Young-diagram inequalities for the SU(3) cross-coupled ladder

For each n ∈ ℤ, the sites aₙ and bₙ have three states (colours), P swaps two sites, and

H = Σₙ [2 [P(aₙ, aₙ₊₁) + P(bₙ, bₙ₊₁) + P(aₙ, bₙ)] + 3 [P(aₙ, bₙ₊₁) + P(bₙ, aₙ₊₁)]].

Bound the ground-state energy per cell, e, in exact rationals.

Bounds and percentage ranges are rounded outwards (lower ends down, upper ends up), but values after ≈ are rounded to the nearest. The gap and percentages come from the printed bounds.

Averaged over n, let x = ⟨P(aₙ, aₙ₊₁) + P(bₙ, bₙ₊₁)⟩/2, y = ⟨P(aₙ, bₙ)⟩ and z = ⟨P(aₙ, bₙ₊₁) + P(bₙ, aₙ₊₁)⟩/2, so that e = 4x + 2y + 6z. A block here is two groups of sites, with one coupling inside each and one between them. The sum P(A) of all swaps in a group equals Σ(column − row) over the boxes of its Young diagram, which has at most three rows and is written by row lengths. The swaps across are P(A; B) = P(A ∪ B) − P(A) − P(B), and α⊗β → γ gives the diagrams of A, B and A ∪ B. A block's lowest level, averaged over its images under the lattice's symmetries, is a linear inequality on the means, and a linear program combines these.

Single bonds give x ≥ −1, y ≥ −1 and z ≥ −1, so e ≥ −4 − 2 − 6 = −12. Such blocks of three gain nothing in x, y and z alone.

Blocks of four sites:
- P(a₁, b₁, a₂, b₂) is least in [211], at −1 − 2 + 1 = −2, so x + y + z ≥ −1 (the last optimum had −3).
- P(a₁, b₁; a₂, b₂) is least for [11]⊗[2] → [211], at −2 + 1 − 1 = −2, tied with [2]⊗[11] → [211] and [2]⊗[2] → [22], so x + z ≥ −1 (was −2).
Then e = 2(x + y + z) + 2(x + z) + 2z ≥ −2 − 2 − 2 = −6. An optimal point is x = 0, y = 0, z = −1.

Blocks of up to five sites:
- 2P(a₁, b₁, a₃; a₂, b₂) + P(a₂, b₂) is least for [21]⊗[2] → [221], at 2(−2 − 0 − 1) + 1 = −5, tied with [3]⊗[11] → [311], so 6x + y + 6z ≥ −5 (was −6).
- P(a₁, a₂; b₁, b₂) is least for [11]⊗[2] → [211], at −2 + 1 − 1 = −2, tied with [2]⊗[11] → [211] and [2]⊗[2] → [22], so y + z ≥ −1.
Then e = (2/3)(6x + y + 6z) + (4/3)(y + z) + (2/3)z ≥ −10/3 − 4/3 − 2/3 = −16/3 ≈ −5.3333. An optimal point is x = 1/6, y = 0, z = −1.

Blocks of six sites:
- P(a₁, b₁, a₃, b₃; a₂, b₂) + P(a₂, b₂) is least for [22]⊗[2] → [222], at (−3 − 0 − 1) + 1 = −3, tied with [4]⊗[11] → [411], so 4x + y + 4z ≥ −3 (was −10/3).
Then e = (4x + y + 4z) + (y + z) + z ≥ −3 − 1 − 1 = −5. An optimal point is x = 1/4, y = 0, z = −1.

Bring in the uncoupled p = ⟨P(aₙ, bₙ₊₂) + P(bₙ, aₙ₊₂)⟩/2 and q = ⟨P(aₙ, aₙ₊₂) + P(bₙ, bₙ₊₂)⟩/2, which must cancel in the end:
- 4P(a₁, b₁, a₃, b₃; a₂, b₂) + P(a₁, b₁, a₃, b₃) + 7P(a₂, b₂) is least for [211]⊗[11] → [222], at 4(−3 + 2 + 1) + (−2) + 7×(−1) = −9, tied with [22]⊗[2] → [222], [31]⊗[11] → [321] and [4]⊗[11] → [411], so 16x + 9y + 16z + 2p + 2q ≥ −9.
- P(b₁, a₄; a₂, b₃) is least for [11]⊗[2] → [211], at −2 + 1 − 1 = −2, tied with [2]⊗[11] → [211] and [2]⊗[2] → [22], so z + q ≥ −1.
- 2P(a₁, a₃; b₂) − P(a₁, a₃) is least for [11]⊗[1] → [111], at 2(−3 + 1) − (−1) = −3, tied with [2]⊗[1] → [21], so 4z − q ≥ −3.
- P(b₁, a₃) is ±1, so p ≤ 1.
Then e = (1/5)(4x + y + 4z) + (1/5)(16x + 9y + 16z + 2p + 2q) + (2/25)(z + q) + (12/25)(4z − q) − (2/5)p ≥ −3/5 − 9/5 − 2/25 − 36/25 − 2/5 = −108/25 = −4.32. An optimal point is x = −1/50, y = 7/25, z = −4/5, p = 1, q = −1/5.

All two-group blocks of up to six among seven consecutive sites (ordered a₁, b₁, a₂, …), with 7 unknowns, give e ≥ −4.2944 from 7 inequalities, a separate certificate that is not printed. The uncoupled p and q were picked with hindsight, by trying subsets of the means in this program's certificate.

From above, take products of antisymmetrized blocks. A swap is −1 inside one, and between blocks its mean is the chance of equal colours. Periods of 1, 2, 3 and 4 cells were searched.
- Single sites, repeated every two cells: give colour 1 to a₁, colour 2 to b₁ and colour 3 to a₂, b₂. Then x = 0, y = (0 + 1)/2 = 1/2 and z = 0, so e ≤ 1.
- Pairs, repeated every three cells: antisymmetrize b₁a₂ in colours {1, 2}, b₂a₃ in colours {2, 3} and b₃a₄ in colours {1, 3}. Then x = 1/4, y = 1/4 and z = (−3×1 + 3×1/4)/6 = −3/8, so e ≤ −3/4 = −0.75.
- Up to three sites, repeated every three cells: antisymmetrize a₁b₁a₂ in a singlet and b₂a₃b₃ in a singlet. Then x = (−2×1 + 4×1/3)/6 = −1/9, y = (−2×1 + 1/3)/3 = −5/9 and z = (−2×1 + 4×1/3)/6 = −1/9, so e ≤ −20/9 ≈ −2.2222.

Numerically, weighted clusters of 9 sites certify e ≥ −3.415 (1 s), and a matrix-product state of bond dimension 32 certifies e ≤ −3.164 (2 s). The gap between the rational bounds −4.2944 (from all two-group blocks) and −20/9 is 2.07, about 29% of the best upper bound's depth below the infinite-temperature energy of 4. By the numerical bounds, the rational lower bound's own error is 42 to 55% of that gap.

The matrix-product state has x = −0.061, y = −0.270, z = −0.397, p = 0.450 and q = 0.363 (uncertified). Its excess over −108/25 is the sum of each inequality's slack times its multiplier:

inequality | slack | multiplier | product
4x + y + 4z ≥ −3 | 0.898 | 1/5 | 0.180
16x + 9y + 16z + 2p + 2q ≥ −9 | 0.868 | 1/5 | 0.174
z + q ≥ −1 | 0.966 | 2/25 | 0.077
4z − q ≥ −3 | 1.049 | 12/25 | 0.504
p ≤ 1 | 0.550 | 2/5 | 0.220

These products, from the rounded means, add up to 1.155.

With coupling J on the z bonds, e = 4x + 2y + 2Jz. Keep to coupled pairs. Other blocks then matter too:
- P(a₁, b₂; b₁, a₂) is least for [11]⊗[2] → [211], at −2 + 1 − 1 = −2, tied with [2]⊗[11] → [211] and [2]⊗[2] → [22], so x + y ≥ −1.

J | optimal x, y, z | e ≥
0 to 4/3 | −1, 0, 1/4 | −4 + (1/2)J
4/3 to 2 | −2/3, −1/3, 0 | −10/3
2 to 5/2 | 0, −1/3, −2/3 | −2/3 − (4/3)J
5/2 to 8 | 1/4, 0, −1 | 1 − 2J